Delsarte–Yudin and Cohn–Woo three-point bounds for 78 particles on the sphere S¹¹ with the Yukawa repulsion exp(−3r)/r

N = 78 classical particles lie on the unit sphere in ℝ¹², and r is the chord between two. The energy E sums exp(−3r)/r over all 3003 pairs, and E₀ is its minimum.

Bounds are rounded outwards (lower ones down, upper ones up). The percentages that pairs and triples leave or close come from the printed bounds.

Write exp(−3r)/r as f(t), with t = x·y = 1 − r²/2. The zonal polynomials of S¹¹ are P₁ = t, P₂ = (12t² − 1)/11, P₃ = (14t³ − 3t)/11, P₄ = (224t⁴ − 84t² + 3)/143, … By the addition theorem, each structure factor S_k = 1 + (1/39) Σ_pairs P_k(t) is a sum of squares. For h = Σ c_k P_k,
E = 3042 c₀ − 39 h(1) + Σ_pairs (f − h) + 39 Σ_(k≥1) c_k S_k,
so E₀ ≥ 3042 c₀ − 39 h(1) if h ≤ f and c₁, c₂, … ≥ 0.

Where should h touch f? The uniform moments are ⟨t^j⟩ = 0, 1/12, 0, 1/56, … If S₁ to S_m vanished, a particle's 77 partners would have Σ t^j = 78⟨t^j⟩ − 1 = −1, 11/2, −1, 11/28, … up to j = m. Rule m, the Gauss or Radau quadrature for these sums, puts w partners at each root t of a polynomial. As f's derivatives are nonnegative, its Hermite interpolant there is an h ≤ f. Each has c_k ≥ 0, and proves E₀ ≥ 39 Σ w f. The last column is the rule's own 1 + Σ w P_(m+1)(t), which no real configuration can make negative. All entries are calculated from the unrounded t and w.
m | polynomial | t (w) | f(t) | lower bound | S_(m+1)
1 | 77t + 1 | −0.013 (77) | 0.009822 | 29.49 | −6.0
2 | (t + 1)(152t − 9) | −1 (5.25), 0.059 (71.75) | 0.001239, 0.01190 | 33.55 | −5.4
3 | 130t² + 22t − 9 | −0.361 (28.52), 0.192 (48.48) | 0.004295, 0.01735 | 37.575 | 0.25
At m = 4 the rule needs w = −0.29 at t = −1. Rule 3 has S₅ = 1.7, S₆ = 1.4, S₇ = 0.66, S₈ = 0.87, S₉ = 1.1, and nothing negative up to k = 16, so by duality those degrees add nothing.

For an explicit h of degree 3, round the nodes to −0.4, −0.4, 0.2, 0.2 (doubled where h is tangent). Calculated unrounded and shown to 6 decimals, f's divided differences are
order 0: 0.003947, 0.003947, 0.017779, 0.017779
order 1: 0.008486, 0.023053, 0.053279
order 2: 0.024278, 0.050376
order 3: 0.043496
h = 0.003947 + 0.008486(t + 0.4) + 0.024278(t + 0.4)² + 0.043496(t + 0.4)²(t − 0.2)
= 0.009834 + 0.027909t + 0.050376t² + 0.043496t³
= 0.014032 + 0.037229 P₁ + 0.046178 P₂ + 0.034175 P₃.
Here f − h = (t + 0.4)²(t − 0.2)² f⁽⁴⁾(ξ)/24 ≥ 0, h(1) = 0.131614 and E₀ ≥ 37.55.

Could real particles follow rule 3? Call its shells A, B. The polynomials ℓ_a = Σ ℓ_ak P_k that are 1 on shell a and 0 on the others are 0.3469 − 1.809 P₁, 0.6531 + 1.809 P₁. Sums of their products would be uniform averages, so a pair in shell c, at t, would carry 78 Σ ℓ_ak ℓ_bk P_k(t)/n_k − ℓ_a(1)δ_bc − ℓ_b(1)δ_ac triangles with the other sides a and b, where n_k = 1, 12 counts harmonics. The table uses the unrounded t and ℓ.
ab on c | Gram determinant | count
AA on A | 0.515 | 4.633
AB on A | 0.753 | 22.89
BB on A | 0.77 | 25.588
AA on B | 0.753 | 13.467
AB on B | 0.77 | 15.055
BB on B | 0.904 | 32.423
The counts aren't all integers. About one particle, each of its B partners would see others at azimuthal cosines −0.413 (×15.055), 0.161 (×32.423), so (from the unrounded values) their structure factors on S¹⁰ would start 0, 0, 0.1, 0.72, 1.65, 1.12.

For three distinct particles x, y, z let u = x·y, v = x·z, p = y·z − uv and q = (1 − u²)(1 − v²). The zonal polynomials of the azimuths about x become Q₀ = 1, Q₁ = p, Q₂ = (11p² − q)/10, Q₃ = (13p³ − 3pq)/10, Q₄ = (65p⁴ − 26p²q + q²)/40, Q₅ = (17p⁵ − 10p³q + pq²)/8, … Averaged over triples, M_k[i, j] = 76⟨u^i v^j Q_k⟩ + ⟨u^(i+j) (1 − u²)^k⟩ is positive semidefinite, by the same addition theorem, and the Gram determinant requires q ≥ p². A semidefinite program adds this up to total degree D, and interval arithmetic verifies its bound.
D | moments | nearest shells t (w) with w > 0.06, uncertified | lower bound | seconds
6 | 22 | −0.36 (28.5), 0.19 (48.5) | no gain | 0.1
8 | 40 | −0.36 (28.5), 0.19 (48.5) | no gain | 0.4
10 | 66 | −0.36 (28.5), 0.19 (48.5) | no gain | 0.8
12 | 101 | −0.36 (28.5), 0.19 (48.5) | no gain | 2.0

The best of 984 numerical descents has, numerically, 78 inequivalent sites, with t from −0.566 to 0.353. Its verified energy gives 37.575 ≤ E₀ ≤ 37.894. Random positions average 46.964, so the correlation energy (the amount that the upper bound saves) is 9.070. Pairs alone leave 3.5% of the correlation energy. Triples close 0% of that at D = 6, 0% at D = 8, 0% at D = 10 and 0% at D = 12, leaving 3.5%.